A ring of 22 squares around 1/3 of a flux quantum

· · · A B C · ·
D E F G H I J K
L M ○ ○ N O P ·
Q R S T U V · ·

A flux f = 1/3 threads the hole ○, and the lettered unit squares are field-free, with Neumann walls. Bound the lowest eigenvalue λ₁ of the continuum magnetic Laplacian.

Bounds, including those on the difference between two levels, are rounded outwards (lower ones down, upper ones up). Gaps and that difference come from the printed bounds.

For an upper bound, let ψ have constant modulus, and let its phase change only across the strips from the hole to the outside: F, S and T of length 1; AG and LM of length 2; NOP of length 3. They add like resistors, to Σ1/length = 13/3, so λ₁ ≤ (2π/3)²/(22×13/3) ≤ 0.0461.

From below, split ψ into its means on the squares and a remainder, which costs at least π². That gives 1/λ₁ ≤ 1/a + 1/π², where a is the lowest level of the squares' graph Laplacian, with the phase 2π/3 on RS. Less 0.0223, that matrix has these Gaussian pivots:

square | neighbours | diagonal | pivot
A | B G | 1.9777 | 1.978
B | A C H | 2.9777 | 2.472
C | B I | 1.9777 | 1.573
D | E L | 1.9777 | 1.978
E | D F M | 2.9777 | 2.472
F | E G | 1.9777 | 1.573
G | A F H | 2.9777 | 1.706
H | B G I N | 3.9777 | 2.543
I | C H J O | 3.9777 | 2.612
J | I K P | 2.9777 | 2.595
K | J | 0.9777 | 0.592
L | D M Q | 2.9777 | 2.327
M | E L R | 2.9777 | 1.697
N | H O U | 2.9777 | 2.438
O | I N P V | 3.9777 | 2.847
P | J O | 1.9777 | 0.727
Q | L R | 1.9777 | 1.360
R | M Q S | 2.9777 | 1.067
S | R T | 1.9777 | 1.040
T | S U | 1.9777 | 1.016
U | N T V | 2.9777 | 1.442
V | O U | 1.9777 | 0.0016

All 22 are positive, so a > 0.0223 and λ₁ ≥ 0.0222. On Crouzeix–Raviart triangles of diameter h:

h | edges | Liu's bound | linear Ritz | gap/Ritz | time
1 | 147 | 0.0239 | 0.0290 | 18% | 20 ms
1/2 | 558 | 0.0252 | 0.0273 | 7.7% | 50 ms
1/4 | 2172 | 0.02582 | 0.02662 | 3.0% | 90 ms
1/8 | 8568 | 0.02605 | 0.02638 | 1.3% | 0.4 s

Given Liu's bound on a higher level, Lehmann–Goerisch with quartic elements encloses two.

f | graph bound | given | λ₁ | λ₂ | strips' bound
1/16 | 0.000843 | λ₃ ≥ 0.477 | 0.0009945 to 0.0009946 | 0.1520 to 0.1521 | 3π²/18304 ≤ 0.00162
1/8 | 0.00334 | λ₃ ≥ 0.48 | 0.003952 to 0.003953 | 0.1460 to 0.1461 | 3π²/4576 ≤ 0.00648
1/4 | 0.0129 | λ₃ ≥ 0.49 | 0.01534 to 0.01535 | 0.1254 to 0.1255 | 3π²/1144 ≤ 0.0259
1/3 | 0.0222 | λ₃ ≥ 0.495 | 0.02621 to 0.02622 | 0.1084 to 0.1085 | 2π²/429 ≤ 0.0461
3/8 | 0.0273 | λ₃ ≥ 0.497 | 0.03211 to 0.03212 | 0.1001 to 0.1002 | 27π²/4576 ≤ 0.0583
7/16 | 0.0342 | λ₃ ≥ 0.499 | 0.04021 to 0.04022 | 0.08957 to 0.08959 | 147π²/18304 ≤ 0.0793
1/2 | 0.0375 | λ₃ ≥ 0.499 | 0.04398 to 0.04399 | 0.08494 to 0.08495 | 3π²/286 ≤ 0.104

At f = 1/2 they avoid crossing by 0.0409 to 0.0410, and the lower quartic state has these probabilities, in percent and uncertified:

   ·    ·    ·  6.1  7.0  7.7    ·    ·
 0.8  1.2  3.0  5.3  6.7  7.7  8.6  9.2
 0.5  0.5    ○    ○  6.1  7.2  8.2    ·
 0.2 <0.1  0.4  2.3  4.9  6.4    ·    ·